Sobolev-type inequalities for a linear-plus-cubic potential in three dimensions

(a) A particle in three dimensions has H = −∇² + V with V = r³/2 + r/4 (ħ²/2m = 1). E₀ is its lowest energy. Bound E₀ from below by integrals over the classically allowed region.
(b) As in (a), with V = r³/2 + 2r.
(c) As in (a), with V = r³/2 + 9r.

Bounds are rounded outwards (lower ones down, upper ones up), and integrals are rounded up. Gaps and percentages come from the rounded numbers as printed.

(a) The ground state has no node, so work among radial states. Here ∇²ψ = ψ″ + 2ψ′/r, with weight r².

On the line, a well −v binds with energy at most κ², where κ^(2p − 1) = Cₚ∫vᵖ, C₁ = 1/2, C₂ = 3/16 and C₃ = 5/36 (Keller's sharp form of Sobolev's inequality). In the variable ln r, H ≥ μ says that the well r²(μ − V) binds with κ ≤ 1/2. V increases, so for μ = V(R) it is enough that Cₚ∫r^(2p − 1)(μ − V)ᵖ dr over (0, R) is at most (1/2)^(2p − 1).

With r = Rs, μ − V = a(1 − s³) + b(1 − s), where a = R³/2 and b = R/4. Let Iₚ = ∫r^(2p − 1)(μ − V)ᵖ over (0, R).

I₁ = R²(3a/10 + b/6) = 3R⁵/20 + R³/24. At R = 1.4, with each term rounded up, that is at most 0.8068 + 0.1144 = 0.9212, within the allowed 1, so E₀ ≥ (1/2)·1.4³ + (1/4)·1.4 = 861/500 = 1.722.

I₂ = R⁴(9a²/140 + 9ab/140 + b²/60) = 9R¹⁰/560 + 9R⁸/1120 + R⁶/960. At R = 1.4, with each term rounded up, that is at most 0.4649 + 0.1186 + 0.0079 = 0.5914, within the allowed 2/3, so E₀ ≥ (1/2)·1.4³ + (1/4)·1.4 = 861/500 = 1.722.

I₃ = R⁶(a³/60 + 131a²b/5460 + 109ab²/9240 + b³/504) = R¹⁵/480 + 131R¹³/87360 + 109R¹¹/295680 + R⁹/32256. At R = 1.3, with each term rounded up, that is at most 0.1067 + 0.0455 + 0.0067 + 0.0004 = 0.1593, within the allowed 9/40, so E₀ ≥ (1/2)·1.3³ + (1/4)·1.3 = 2847/2000 > 1.423.

Upper bound. The mean energy of any trial state is at least E₀. The state ψ = e^(−a²r²/2) has ⟨rⁿ⁺²⟩/⟨rⁿ⟩ = (n + 3)/(2a²) and ⟨r⟩ = 2/(√π·a), and kinetic energy 3a²/2. So ⟨H⟩ = 3a²/2 + 2/(√π·a³) + 1/(2√π·a), which has a minimum near a = 1.04, and a = 13/12 gives E₀ ≤ 169/96 + 3456/(2197√π) + 6/(13√π) < 2.909.

So 1.722 ≤ E₀ ≤ 2.909, a gap of 41% of the zero-point energy. Numerically (uncertified) E₀ ≈ 2.8904. On the same scale the lower bounds 1.722, 1.722 and 1.423 miss it by 40%, 40% and 51%, and the upper by 0.64%.

(b) With r = Rs, μ − V = a(1 − s³) + b(1 − s), where a = R³/2 and b = 2R.

I₁ = R²(3a/10 + b/6) = 3R⁵/20 + R³/3. At R = 1.2, with each term rounded up, that is at most 0.3733 + 0.576 = 0.9493, within the allowed 1, so E₀ ≥ (1/2)·1.2³ + 2·1.2 = 408/125 = 3.264.

I₂ = R⁴(9a²/140 + 9ab/140 + b²/60) = 9R¹⁰/560 + 9R⁸/140 + R⁶/15. At R = 1.2, with each term rounded up, that is at most 0.0996 + 0.2765 + 0.1991 = 0.5752, within the allowed 2/3, so E₀ ≥ (1/2)·1.2³ + 2·1.2 = 408/125 = 3.264.

I₃ = R⁶(a³/60 + 131a²b/5460 + 109ab²/9240 + b³/504) = R¹⁵/480 + 131R¹³/10920 + 109R¹¹/4620 + R⁹/63. At R = 1.1, with each term rounded up, that is at most 0.0088 + 0.0415 + 0.0674 + 0.0375 = 0.1552, within the allowed 9/40, so E₀ ≥ (1/2)·1.1³ + 2·1.1 = 5731/2000 > 2.865.

Upper bound. The state ψ = e^(−a²r²/2) has ⟨rⁿ⁺²⟩/⟨rⁿ⟩ = (n + 3)/(2a²) and ⟨r⟩ = 2/(√π·a), and kinetic energy 3a²/2. So ⟨H⟩ = 3a²/2 + 2/(√π·a³) + 4/(√π·a), which has a minimum near a = 1.17, and a = 6/5 gives E₀ ≤ 54/25 + 125/(108√π) + 10/(3√π) < 4.694.

So 3.264 ≤ E₀ ≤ 4.694, a gap of 31% of the zero-point energy. Numerically (uncertified) E₀ ≈ 4.6863. On the same scale the lower bounds 3.264, 3.264 and 2.865 miss it by 30%, 30% and 39%, and the upper by 0.16%.

(c) With r = Rs, μ − V = a(1 − s³) + b(1 − s), where a = R³/2 and b = 9R.

I₁ = R²(3a/10 + b/6) = 3R⁵/20 + 3R³/2. At R = 0.85, with each term rounded up, that is at most 0.0666 + 0.9212 = 0.9878, within the allowed 1, so E₀ ≥ (1/2)·0.85³ + 9·0.85 > 7.95.

I₂ = R⁴(9a²/140 + 9ab/140 + b²/60) = 9R¹⁰/560 + 81R⁸/280 + 27R⁶/20. At R = 0.85, with each term rounded up, that is at most 0.0032 + 0.0789 + 0.5092 = 0.5913, within the allowed 2/3, so E₀ ≥ (1/2)·0.85³ + 9·0.85 > 7.95.

I₃ = R⁶(a³/60 + 131a²b/5460 + 109ab²/9240 + b³/504) = R¹⁵/480 + 393R¹³/7280 + 2943R¹¹/6160 + 81R⁹/56. At R = 0.79, with each term rounded up, that is at most 0.0001 + 0.0026 + 0.0358 + 0.1734 = 0.2119, within the allowed 9/40, so E₀ ≥ (1/2)·0.79³ + 9·0.79 > 7.35.

Upper bound. The state ψ = e^(−a²r²/2) has ⟨rⁿ⁺²⟩/⟨rⁿ⟩ = (n + 3)/(2a²) and ⟨r⟩ = 2/(√π·a), and kinetic energy 3a²/2. So ⟨H⟩ = 3a²/2 + 2/(√π·a³) + 18/(√π·a), which has a minimum near a = 1.57, and a = 3/2 gives E₀ ≤ 27/8 + 16/(27√π) + 12/√π < 10.48.

So 7.95 ≤ E₀ ≤ 10.48, a gap of 24% of the zero-point energy. Numerically (uncertified) E₀ ≈ 10.439. On the same scale the lower bounds 7.95, 7.95 and 7.35 miss it by 24%, 24% and 30%, and the upper by 0.39%.